Bose–Hubbard model on the two-sublattice bcc lattice at filling 3/2

Each site of the infinite two-sublattice bcc lattice (A sites at the corners of cubes and B sites at their centres) holds any number of bosons, n = b†b. An A site (1/2 of all) has 8 neighbours, and a B site has 8 neighbours.
H = −Σ_⟨ij⟩ K_ij + Σ u_i, with K_ij = b_i†b_j + h.c. and u = 6n(n − 1), to which B sites add 3n.
Bound e, the lowest energy per site at mean density ⟨n⟩ = 3/2.

Bounds and percentage ranges are rounded outwards (lower ends down, upper ends up). Gaps and other percentages come from the printed numbers.

Anderson's bound writes H as a sum of overlapping cluster Hamiltonians h, each at least its lowest level. A chemical potential handles the density: replacing u by v = u − 4.3n shifts e by −6.45. Each h conserves N = Σ n, so small N can be diagonalized (levels at or near the minimum are rounded down, to certified floors). For the tail of large N, h is bounded by a sum of one-site floors, since ±K_ij ≤ n_i + n_j.
A bond, from A to B, has h = −K₁₂ + (1/8)v₁ + (1/8)v₂. On |0, 3⟩, |1, 2⟩, |2, 1⟩, |3, 0⟩ it is [4.0125, −√3, 0, 0; −√3, 0.6375, −2, 0; 0, −2, 0.2625, −√3; 0, 0, −√3, 2.8875]. For N = 0…4 the lowest levels are 0, −1.367, −2.102, −2.1099, −1.396. For whole n the floor is 0.75n² − 2.2875n ≥ 2n − 6.1125 on A and 0.75n² − 1.9125n ≥ 2n − 4.9875 on B, so h ≥ 2N − 11.1, which is at least −1.1 from N = 5 on. So e ≥ 6.45 + 4 × (−2.1099) ≥ −1.990.

For the star of bonds around an A site, let h be 0.49u − 3.95n at the centre, plus the mean of 0.39u − 2.53n − 3.52K over its 8 neighbours. For N = 0…15 the lowest levels are 0, −4.323, −5.575, −6.54, −7.338, −8.014, −8.587, −9.07, −9.468, −9.784, −10.02, −10.174, −10.2496, −10.246, −10.163, −10.004, and none is below −9.768 from there to N = 24. For whole n the floor is 2.94n² − 10.41n ≥ 0.58n − 10.22 on the centre and 0.2925n² − 0.9025n ≥ 0.58n − 1.815 on each of 8 tips, so h ≥ 0.58N − 24.74, which is at least −10.24 from N = 25 on.
For the star of bonds around a B site, let h be 0.61u − 5.31n at the centre, plus the mean of 0.51u − 3.89n − 4.48K over its 8 neighbours. For N = 0…17 the lowest levels are 0, −4.162, −5.802, −7.162, −8.344, −9.387, −10.311, −11.126, −11.836, −12.443, −12.948, −13.35, −13.65, −13.848, −13.9455, −13.944, −13.844, −13.646, and none is below −13.350 from there to N = 27. For whole n the floor is 3.66n² − 11.62n ≥ 1.2n − 11 on the centre and 0.3825n² − 1.42875n ≥ 1.2n − 4.44375 on each of 8 tips, so h ≥ 1.2N − 46.55, which is at least −12.95 from N = 28 on.
The stars add up to H with u replaced by u − 7.84n, so e ≥ 11.76 + 1/2 × (−10.2496) + 1/2 × (−13.9455) ≥ −0.338.

Trial states bound e from above. The best Gutzwiller product of one-site states that was found has probabilities P(0), P(1), … ≈ 0.057, 0.411, 0.420, 0.103, 0.009, <0.001, … with |⟨b⟩| = 1.17 on A, and 0.099, 0.479, 0.349, 0.068, 0.005, <0.001, … with |⟨b⟩| = 1.10 on B. From its unrounded amplitudes, on-site energy 10.3334 and hopping −10.2716 give e ≤ 0.062. Products of clusters of 2 sites, holding 1/8 of the bonds, give 0.050. Those of 4 sites, holding 1/4 of the bonds, give 0.038.

In the table, a cluster's bonds first have equal weights within a class, each with its share of its ends. Then each u, n and bond gets its own weight. The chemical potential is optimized for every entry. Sectors up to the listed N are certified one by one, on symmetric states, which hold the lowest level by Perron–Frobenius. Gaps from the reweighted bounds to 0.038 are relative to T = 10.3, the size of the hopping energy in the cluster product.
clusters | sites | N ≤ | states in the largest sector | e ≥ (equal) | e ≥ (reweighted) | gap | seconds
bonds | 2 | 24 | 25 | −1.990 | −1.990 | 20% | 0.07
4-rings | 4, 4, 4 | 10 | 91 | −0.949 | −0.949 | 9.6% | 0.2
stars | 9, 9 | 27 | 8859 | −0.348 | −0.336 | 3.6% | 7

Once averaged over the lattice's symmetries, a state has the same ⟨n⟩, ⟨u⟩ and ⟨K⟩ throughout each class, and reweighting exploits that. The optimum of the equally weighted stars has these uncertified averages:
part | averages | its best share of the class's u or K
α: 1 A site of degree 8 | ⟨n⟩ = 1.60, ⟨u⟩ = 9.46 | 0.49
β: 8 B sites of degree 1 | ⟨n⟩ = 1.42, ⟨u⟩ = 11.19 | 0.39
8 bonds α–β | ⟨K⟩ = 2.64 | 0.44
γ: 1 B site of degree 8 | ⟨n⟩ = 1.40, ⟨u⟩ = 11.07 | 0.61
δ: 8 A sites of degree 1 | ⟨n⟩ = 1.58, ⟨u⟩ = 8.75 | 0.51
8 bonds γ–δ | ⟨K⟩ = 2.59 | 0.56
After reweighting, ⟨u⟩ = 8.96 on A sites, ⟨u⟩ = 11.30 on B sites and ⟨K⟩ = 2.62 on bonds. Leaving the weights of n, of u or of the bonds unoptimized gives −0.343, −0.344 or −0.336. With all weights free, also making equivalent sites agree on every P(n) up to n = 5 adds nothing visible. Thus −0.336 ≤ e ≤ 0.038, and the Gutzwiller bound is too high by 0.23% to 3.9% of T.

With the hopping scaled by s, using reweighted 4-rings:
s | e ≥ | Gutzwiller e ≤ | its largest |⟨b⟩|
1/4 | 6.328 | 6.767 | 0.94
1/2 | 4.155 | 4.854 | 1.07
3/4 | 1.680 | 2.560 | 1.13
5/4 | −3.671 | −2.558 | 1.19
3/2 | −6.454 | −5.257 | 1.20
2 | −12.135 | −10.810 | 1.21
As e is concave in s, the true hopping energy at s = 1 is at least (−12.135 − 0.038)/1 = −12.173 and at most (0.038 − 6.328)/0.75 < −8.386.